A one-dimensional complex A₂B with contact forces

The real line holds two bosons A of mass 9 and charge −1 and one particle B of mass 5 and charge 3. H = Σpᵢ²/2mᵢ + Σgᵢⱼδ(xᵢ − xⱼ) over three pairs (ħ = 1), with the charges' products g(AA) = 1 and g(AB) = −3. Is A₂B stable, and where is the bottom E of its spectrum?

Decimal bounds, including those on the margin of stability, are rounded outwards (lower ones down, upper ones up). Percentages come from the printed bounds.

A pair of reduced mass μ has the cusp exp(−κ|x|), with κ = −μg: κ(AA) = −1 × 9/2 = −9/2 and κ(AB) = 3 × 45/14 = 135/14. So AB is bound at −½ × 135/14 × 3 = −405/28.

Hall–Post: the internal kinetic energy is the sum of the pairs' relative ones with weights (mᵢ + mⱼ)/23, and each weight divides that pair's energy. Dropping the AA repulsion leaves E ≥ −2 × (405/28)/(14/23) = −9315/196 ≥ −47.5256.

Barta: E is at least the least Hψ/ψ of any positive ψ. The product ψ of the three cusps cancels every δ, and decays in each gap at the rate a = Σκ of the pairs spanning it. With vᵢ = −∂ᵢ ln ψ/mᵢ, the two orderings up to reflection have
ordering | a | v | Hψ/ψ = −Σ½mv² | probability
AAB | 36/7, 135/7 | −4/7, −11/7, 27/7 | −72/49 − 1089/98 − 3645/98 = −2439/49 | 8/23
ABA | 36/7, 36/7 | −4/7, 0, 4/7 | −72/49 − 72/49 = −144/49 | 15/23
The least value, in AAB, proves E ≥ −2439/49 ≥ −49.7756. The probabilities go as 1/Πa, halved for ABA with no separate mirror image, and averaging gives E ≤ −3096/161 ≤ −19.2298.

The v need not be a gradient. Squaring ∂ᵢ + mᵢvᵢ proves E ≥ −max Σ½mv² whenever the separation speeds of two neighbours, before and after their exchange, add up to at least −2g: −2 for AA and 6 for AB. The optimum rounds to this, with v reversed and negated in mirror images.
ordering | v | Σ½mv²
AAB | −0.3, −1.3, 2.9 | 29.035
ABA | −1.8, 0, 1.8 | 29.16
In AAB, for instance, AA has 2 × (−1) = −2 and AB has 4.2 + 1.8 = 6 with ABA. Hence E ≥ −29.16.

For an upper bound, let the rate in a gap depend freely on the two groups that it separates: a = 9.7 for A–AB and 16.9 for B–A₂.
ordering | probability | v | Σ½mv² | contacts Σga
AAB | 0.5344 | −97/90, −0.8, 3.38 | 36.67 | 9.7 − 50.7 = −41
ABA | 0.4656 | −97/90, 0, 97/90 | 10.45 | −29.1 − 29.1 = −58.2
The unrounded entries give E ≤ −24.5437, and sums of 3, 8 and 24 such functions, with identical particles told apart and then symmetrized, give −25.4629, −25.6684 and −25.7273 (0.67 s).

Against E ≤ −25.7273, relative gaps are 85% for Hall–Post, 93% for Barta and 13% for the unrounded v, whose bound is −29.0735 (7 ms). Dropping the AA repulsion lowers that to −32.762. Uncertified, the optimum's multipliers (and the trial state) give probability 0.691 (0.579) to AAB and 0.309 (0.421) to ABA, while ⟨δ⟩ is 1.90 (4.48) for AA and 10.01 (9.32) for AB.

Thresholds are −405/28 for A + AB and 0 for B + A₂. So A₂B is stable, by at least 11.2630 and at most 14.6093, against A + AB.